Delsarte–Yudin bounds for 23 particles on the sphere S⁷ with the double-Gaussian potential exp(−r²) − 0.25 exp(−0.25r²)

N = 23 classical particles lie on the unit sphere in ℝ⁸, and r is the chord between two. The energy E sums exp(−r²) − 0.25 exp(−0.25r²) over all 253 pairs, and E₀ is its minimum. Particles may coincide.

Bounds are rounded outwards (lower ones down, upper ones up). Gaps and the slack on the trial come from the printed bounds, and shares of the slack are rounded so that they add up.

Write exp(−r²) − 0.25 exp(−0.25r²) as f(t), with t = x·y = 1 − r²/2. The zonal polynomials of S⁷ are P₁ = t, P₂ = (8t² − 1)/7, P₃ = (10t³ − 3t)/7, P₄ = (40t⁴ − 20t² + 1)/21, P₅ = (56t⁵ − 40t³ + 5t)/21, … By the addition theorem, each structure factor S_k = 1 + (2/23) Σ_pairs P_k(t) is a sum of squares. For h = Σ c_k P_k,
E = 264.5 c₀ − 11.5 h(1) + Σ_pairs (f − h) + 11.5 Σ_(k≥1) c_k S_k,
so E₀ ≥ 264.5 c₀ − 11.5 h(1) if h ≤ f and c₁, c₂, … ≥ 0. Numerically f = 0.0187 + 0.253 P₁ + 0.262 P₂ + 0.143 P₃ + 0.0534 P₄ + 0.0151 P₅ + 0.00343 P₆ + 0.000647 P₇ + 0.000104 P₈ + … No coefficient with 1 ≤ k ≤ 20 is below −10⁻⁵.

Linear programs find h, and interval arithmetic proves h ≤ f. The dual optimum (uncertified) gives a particle w partners at each contact point t, and its first negative S_k shows the least degree worth trying next.
degree | t (w) with w ≥ 0.01 | f(t) | lower bound | next S_k ≤ −0.002 (k ≤ 14) | seconds
1 | −0.045 (22) | −0.025 | −6.24 | S₂ = −2.1 | 0.06
2 | −1 (1.8), 0.042 (20.2) | −0.074, −0.008 | −3.36 | S₃ = −1.2 | 0.09
3 | −0.604 (4.6), 0.104 (17.4) | −0.072, 0.007 | −2.466 | – | 0.07

The best of 300 descents has, numerically, 2 kinds of site (12 + 11). Its pairs lie at t = −0.802 (×11), −0.747 (×12), −0.506 (×12), −0.293 (×11), 0 (×132), 0.012 (×6), 0.116 (×11), 0.145 (×11), 0.241 (×12), 0.253 (×24), 0.334 (×11), where f = −0.07433, −0.07399, −0.06855, −0.05568, −0.01630, −0.01386, 0.01008, 0.01788, 0.04802, 0.05242, 0.08486 (at the unrounded t). Its S_k start 0, 0.0079, 0, 1.8, 1.1, 0.77, 1.0, 1.0. Its verified energy gives −2.466 ≤ E₀ ≤ −2.299. Random positions average 4.739, so the correlation energy (the amount that the upper bound saves) is 7.038. Relative to the correlation energy, the gap is 56% at degree 1, 15% at 2 and 2.4% at 3.

A short certificate is exactly
h = 0.01413 + 0.2323 P₁ + 0.2149 P₂ + 0.0786 P₃,
with h ≤ f proved on 8 subintervals. It has h(1) = 0.53993 against f(1) = 0.75, so E₀ ≥ −2.472. Its slack on the trial is 0.173. From unrounded values, S₂ supplies 11.4% of that. The table shares out the rest, assigning the trial's pairs to the nearest local minimum of f − h.
t | P₁, P₂, P₃ | f | h | pairs | share of slack
−0.604 | −0.604, 0.274, −0.056 | −0.07167 | −0.07168 | 46 | 21.2%
0.103 | 0.103, −0.131, −0.043 | 0.00665 | 0.00662 | 207 | 67.4%

The same h gives E₀ ≥ 0.007065N² − 0.269965N for every N.
N | lower | upper
21 | −2.554 | −2.406
22 | −2.520 | −2.349
23 | −2.472 | −2.299
24 | −2.410 | −2.265
25 | −2.334 | −2.174